Two fermions and an impurity in a one-dimensional trap

Two identical fermions A of mass 3 and an atom B of mass 1 move on a continuous line, each in a harmonic trap with ħ = ω = 1. Pairs repel by gδ(x − x′), with g(AB) = 10. E is the third level of odd parity of the internal motion, without the centre of mass's ½.

Bounds are rounded outwards (lower ones down, upper ones up). Gaps come from the printed numbers.

In mass-scaled coordinates this is a plane oscillator, where a pair of reduced mass μ makes a δ line of strength γ = g√μ: 10√(3/4) = 8.6603 for AB. Each ordering fills a wedge of angle φ, with cos²φ = (3/2) × (3/4)/3² = 1/8 (69.295°) for AAB and cos²φ = (3/4) × (3/4)/1² = 9/16 (41.410°) for ABA. Free levels are 2, 4, 4, 6, 6, 6, 8, 8, …, and hard cores on all three pairs give 3 + 180°/69.295° in AAB, so 4 ≤ E ≤ 5.598.

In the free states with (2, 1) and (0, 3) quanta along and across AA, √π V = 2 × 8.6603 × [[0.2119, 0.2250], [0.2250, 0.6904]] ≈ [[3.670, 3.897], [3.897, 11.958]], with eigenvalues 2.125 and 13.503, so first order estimates 4 + 13.503/√π = 11.618, beyond even the hard-core value.

Weinstein weakens each line by letting it act on only n Hermite modes. With G their free resolvent, each negative eigenvalue of 1/γ + G(ε) is a level lifted above ε. Take ε = 5.26 and the mode x exp(−x²/2), which leaves 3.76 for the motion across. On one line G = Γ(−1.63)/2Γ(−1.13) = 0.1571. Between lines whose directions differ by θ, √π G = Σⱼ C(2j, j) 4⁻ʲ cos²ʲ⁻¹θ (cos²θ − 2j sin²θ)/(2j + 2 − ε):
AB and the other AB, θ = 180° − 41.410°: −√(9/16) × [−1/3.26 + (5/32)/1.26 − (513/2048)/0.74 − 0.204/2.74 − 0.143/4.74 + …], so the whole series gives G = 0.2766.
On the normalized difference of the AB modes, 1/γ + G = 0.1155 + 0.1571 − 0.2766 ≈ −0.0040. Of three free levels under 5.26, two can stay, so E ≥ 5.26. At 5.31, 0.019 lifts zero of three, too few.

Rayleigh–Ritz with polynomials in each wedge's polar coordinates gives upper bounds. Gaps are relative to the shift from 4, about 1.47.
n | trial functions | lower | upper | gap | time
1 | hard cores | 5.26 | 5.60 | 23% | 40 ms
2 | hard cores | 5.36 | 5.60 | 16% | 50 ms
4 | 40 | 5.4725 | 5.4759 | 0.23% | 60 ms
8 | 84 | 5.47459 | 5.47482 | 0.016% | 80 ms
16 | 180 | 5.474780 | 5.474809 | 0.0020% | 0.15 s
32 | 288 | 5.4748045 | 5.4748090 | 0.00031% | 0.36 s
So 5.4748045 ≤ E ≤ 5.4748090.

The same methods enclose the other low levels of this symmetry.
level | free | bounds (lower at n = 8) | all cores hard
lowest | 2 | [3.494963, 3.495012] | 1 + 180°/69.295° ≈ 3.598 in AAB
second | 4 | [4.985621, 4.985627] | 1 + 180°/41.410° ≈ 5.347 in ABA
fourth | 6 | [6.117029, 6.117030] | 1 + 360°/69.295° ≈ 6.195 in AAB
fifth | 6 | [6.936758, 6.936780] | 3 + 180°/41.410° ≈ 7.347 in ABA
sixth | 6 | [7.45613, 7.45678] | 5 + 180°/69.295° ≈ 7.598 in AAB

Scaling all couplings:
g(AB) | lower at n = 16 | upper
1 | 4.5963968 | 4.5964021
5 | 5.331968 | 5.331998
20 | 5.539428 | 5.539457
100 | 5.586456 | 5.586483